Counting the levels of CH⁶⁺ under −8/9 at R = 6

An electron in ℝ³ has H = −½Δ − 6/r_A − 1/r_B in atomic units, with A and B fixed 6 apart. How many states, not counting spin, lie below E = −8/9?

Intervals for energies are rounded outwards (lower ends down, upper ends up). The percentage comes from the printed numbers.

The united atom, of charge 7, has n < 21/4 there, or 1 + 4 + 9 + 16 + 25 = 55 states. The classical phase space holds 41.9. None of this is a proof.

With ξ = (r_A+r_B)/6, η = (r_B−r_A)/6 and axial angular momentum ±m, 2r_Ar_B(H + 8/9) splits into
X = −∂(ξ²−1)∂ + m²/(ξ²−1) + 16(ξ²−1) − 42ξ and Y = −∂(1−η²)∂ + m²/(1−η²) + 16(1−η²) − 30η.
Its positive prefactor keeps the number of negative directions, so each pair of eigenvalues with αᵢ + βⱼ < 0 is one level under −8/9, whose united-atom name has l = j+m and n = i+l+1. On Laguerre and Legendre series X and Y are diagonal plus squares. Dropping all squares gives αᵢ ≥ 8(2i+m+1) − m²/4 − 64.3125 and βⱼ ≥ l(l+1) − 30. Keeping the squares among the first N and L coefficients raises these floors, and setting the other coefficients to zero gives ceilings. That brackets the number of levels at each m:
N | L | m=0 | m=1 | m=2 | m=3 | m≥4 | states | time
0 | 0 | 0–38 | 0–29 | 0–19 | 0–13 | 0–12 | 0–184 | 1 ms
2 | 3 | 5–32 | 5–23 | 3–13 | 1–7 | 0–1 | 23–120 | 7 ms
3 | 5 | 9–24 | 6–13 | 3–6 | 1–2 | 0 | 29–66 | 8 ms
4 | 7 | 12–16 | 7–8 | 4 | 1 | 0 | 36–42 | 10 ms
5 | 9 | 12–13 | 8 | 4 | 1 | 0 | 38–39 | 10 ms
6 | 12 | 12 | 8 | 4 | 1 | 0 | 38 | 20 ms

Here are the eigenvalues, each certified to a unit in its last place, and the last β with which each α has a negative sum. All of them grow with m, so the first empty m ends the list.
m = 0: α = −40.1, −29.8, −14.8, 3.6, 24.9, …; β = −19.6, −0.1, 16.1, 27.6, 33.4, 41.6, …. −40.1 pairs up to 33.4 (1sσ to 5gσ); −29.8 pairs up to 27.6 (2sσ to 5fσ); −14.8 pairs up to −0.1 (3sσ, 4pσ); 3.6 pairs up to −19.6 (4sσ).
m = 1: α = −36.76, −23.43, −6.51, 13.43, …; β = −9.04, 8.97, 23.33, 33.12, 41.63, …. −36.76 pairs up to 33.12 (2pπ to 5gπ); −23.43 pairs up to 23.33 (3pπ to 5fπ); −6.51 pairs up to −9.04 (4pπ).
m = 2: α = −32.7, −17.1, 1.6, …; β = 1.9, 18.4, 31.3, 41.6, …. −32.7 pairs up to 31.3 (3dδ to 5gδ); −17.1 pairs up to 1.9 (4dδ).
m = 3: α = −28.3, −10.6, …; β = 13.2, 28.6, …. −28.3 pairs up to 13.2 (4fφ).
m = 4: α = −23.5, …; β = 25.1, …. No sum is negative.
That makes exactly 12 + 2×(8 + 4 + 1) = 38 states.

Compared with the united atom, 5sσ, 5pσ, 5pπ, 5dσ, 5dπ, 5dδ, 5fδ, 5fφ, 5gφ and 5gγ have risen above −8/9. The last level in is 5fπ, in [−0.8912, −0.8911], and the first out is 5gφ, in [−0.8833, −0.8832]. Phase space was 10% too high.

At R = 3, X's last terms become 4(ξ²−1) − 21ξ, and Y's 4(1−η²) − 15η.
m = 0: α = −26.93, −20.08, −12.63, −2.23, 10.52, …; β = −8.91, 2.41, 10.94, 16.54, 23.42, 32.93, …. −26.93 pairs up to 23.42 (1sσ to 5gσ); −20.08 pairs up to 16.54 (2sσ to 5fσ); −12.63 pairs up to 10.94 (3sσ to 5dσ); −2.23 pairs up to −8.91 (4sσ).
m = 1: α = −26.5, −18.0, −8.4, 3.4, …; β = −2.5, 7.7, 15.6, 23.3, 32.9, …. −26.5 pairs up to 23.3 (2pπ to 5gπ); −18.0 pairs up to 15.6 (3pπ to 5fπ); −8.4 pairs up to 7.7 (4pπ, 5dπ).
m = 2: α = −25.55, −15.52, −4.31, …; β = 4.52, 14.17, 22.95, 32.85, …. −25.55 pairs up to 22.95 (3dδ to 5gδ); −15.52 pairs up to 14.17 (4dδ, 5fδ).
m = 3: α = −24.3, −12.9, −0.3, …; β = 12.4, 22.3, 32.7, …. −24.3 pairs up to 22.3 (4fφ, 5gφ); −12.9 pairs up to 12.4 (5fφ).
m = 4: α = −22.7, −10.2, …; β = 21.5, 32.5, …. −22.7 pairs up to 21.5 (5gγ).
m = 5: α = −21.0, …; β = 32.2, …. No sum is negative.
That makes exactly 13 + 2×(9 + 5 + 3 + 1) = 49 states. From R = 6, the list gains 5gγ, 5gφ, 5fφ, 5fδ, 5dπ and 5dσ.

At R = 12, X's last terms become 64(ξ²−1) − 84ξ, and Y's 64(1−η²) − 60η.
m = 0: α = −73.0, −47.5, −17.2, 16.9, 54.4, …; β = −41.5, −5.9, 26.0, 53.4, 69.9, 74.6, …. −73.0 pairs up to 69.9 (1sσ to 5gσ); −47.5 pairs up to 26.0 (2sσ to 4dσ); −17.2 pairs up to −5.9 (3sσ, 4pσ); 16.9 pairs up to −41.5 (4sσ).
m = 1: α = −61.5, −33.4, −1.1, 34.8, …; β = −22.8, 11.0, 40.9, 65.6, …. −61.5 pairs up to 40.9 (2pπ to 4fπ); −33.4 pairs up to 11.0 (3pπ, 4dπ); −1.1 pairs up to −22.8 (4pπ).
m = 2: α = −49.7, −19.3, 15.0, …; β = −3.9, 28.1, 55.7, …. −49.7 pairs up to 28.1 (3dδ, 4fδ); −19.3 pairs up to −3.9 (4dδ).
m = 3: α = −37.7, −5.1, …; β = 15.1, 45.3, …. −37.7 pairs up to 15.1 (4fφ).
m = 4: α = −25.4, …; β = 34.4, …. No sum is negative.
That makes exactly 11 + 2×(6 + 3 + 1) = 31 states. From R = 6, the list loses 5gδ, 5gπ, 5fπ and 5fσ.